A spin glass with local fields on the honeycomb lattice, repeating every 24 sites

The infinite honeycomb lattice consists of the integer points (x, y) with x − y not divisible by 3, with metric R² = x² + xy + y². Spins σ = ±1 have H = −Σ J σσ′ − Σ η σ, with bonds on the pairs at R² = 1. The couplings have periods (4,4) and (−3,6). A cell's sites are a (1,0), b (0,1), c (2,1), d (0,2), e (1,2), f (3,2), g (−1,3), h (1,3), i (2,3), j (4,3), k (−1,4), l (0,4), m (2,4), n (3,4), o (−2,5), p (0,5), q (1,5), r (3,5), s (−1,6), t (1,6), u (2,6), v (0,7), w (2,7), x (1,8). Two letters name a bond, which may cross into the next cell. Unless listed, J = 1 and η = 0.

Sample 1: J = −1 on hl; η = −1 on i, x; η = 1 on r; η = −2 on c; η = 2 on s.
Sample 2: J = −1 on ao, gk, kl, mq, nr; η = −1 on g; η = 1 on s; η = −2 on v, w; η = 2 on a, j, k.
Sample 3: J = −1 on ab, ce, dg, hl, pq, qt, wx; η = 1 on l, n, q, u; η = −2 on f, g, m, o, r, t; η = 2 on d, j.
Sample 4: J = −1 on eh, fx, gk, hl, jn, ko, tv; η = −1 on e, n, r, t; η = 1 on a, q, s; η = −2 on g, m, w, x; η = 2 on p.

Bound each sample's ground-state energy per cell, E₀, over all configurations of the infinite lattice.

Per cell, E = −S + 2W, where S is the sum of the strengths |J| and |η|, and W is that sum over the broken (positive) terms. A loop with a negative product of J, or a path [a…b] with a negative product of J and its two end fields, must break one of these terms. If such loops and paths are weighted so that those through each term add to at most its strength, their total weight is at most W. Those tried here repeat no letter, paths have at most 6 terms, and loops must close in the infinite lattice.

Sample 1 has S = 43. Its shortest candidate has 3 terms ([cs]), and the best weights give W ≥ 1. Breaking cs in every cell would pay for it, but gives [imnr] no break. Allowing up to 5, 6 terms (4, 14 candidates) gives 2, 4.
The certificate puts weight 1 on [cs], [imnr], dehlkg, [saojx]. So E₀ ≥ −43 + 2·4 = −35.
Setting σ = −1 on the whole cell breaks hl, r, s (a single letter is a field), so W = 4 and E₀ = −35. The shortest loops and paths proved 25% of W. A ground state can break terms with spare strength only at zero density, and here these are ab, bd, br, ce, cv, fi, fv, fx, gw, hi, jn, ko, lp, mq, pq, ps, qt, ru, tu, tv, uw, wx, c.

Sample 2 has S = 48. Its shortest candidates have 4 terms ([aoj], [aok], [jxw], [scv]), and the best weights give W ≥ 3. Breaking ao, cs, jx in every cell would pay for these, but gives [abdg] no break. Allowing up to 5, 6 terms (12, 27 candidates) gives 4, 5.
The certificate puts weight 1 on [aoj], [jxw], [scv], [abdg], himqpl. So E₀ ≥ −48 + 2·5 = −38.
Setting σ = +1 only on j, k, m, n, o breaks im, jx, a, s, so W = 5 and E₀ = −38. The shortest loops and paths proved 60% of W. Strength is spare on as, br, ce, de, eh, fi, fv, fx, gk, gw, jn, kl, ko, mn, nr, ps, qt, ru, tu, tv, uw, k, v, w.

Sample 3 has S = 56. Its shortest candidates have 3 terms ([jo], [mn], [mq], [nr], [ru], [tu]), and the best weights give W ≥ 4. Breaking jo, mq, n, u in every cell would pay for these, but gives [dbr] no break. Allowing up to 4, 5, 6 terms (17, 33, 70 candidates) gives 7, 8, 9.
The certificate puts weight 1 on [jo], [mq], [mn], [tu], [dbr], [jnr], [lko], [fxwg], cehifv. So E₀ ≥ −56 + 2·9 = −38.
Setting σ = +1 only on b, d, e, h, q breaks br, hi, mq, wx, j, l, n, u, so W = 9 and E₀ = −38. The shortest loops and paths proved 44% of W. Strength is spare on ab, ao, as, cs, de, dg, gk, hl, im, jx, lp, pq, ps, qt, ru, tv, uw, d, f, g, t.

Sample 4 has S = 53. Its shortest candidates have 3 terms ([mq], [qt]), and the best weights give W ≥ 1. Breaking q in every cell would pay for these, but gives [abr] no break. Allowing up to 4, 5, 6 terms (8, 29, 73 candidates) gives 5, 7, 8.
The certificate puts weight 1 on [mq], [njx], [pqt], [mifx]; 1/2 on [abr], [ecs], [aokg], [ehlp], aoklps, dehlkg, [gdecs], [psabr]. So E₀ ≥ −53 + 2·8 = −37.
Setting σ = +1 only on c, f, k, l, p, q, s, v breaks as, ce, eh, fi, jn, mq, qt, a, so W = 8 and E₀ = −37. The shortest loops and paths proved 13% of W. Strength is spare on bd, cv, fv, gw, hi, jo, mn, nr, ru, tu, tv, uw, wx, g, w.

All this took 0.2 s, with the cell's loops and paths already listed.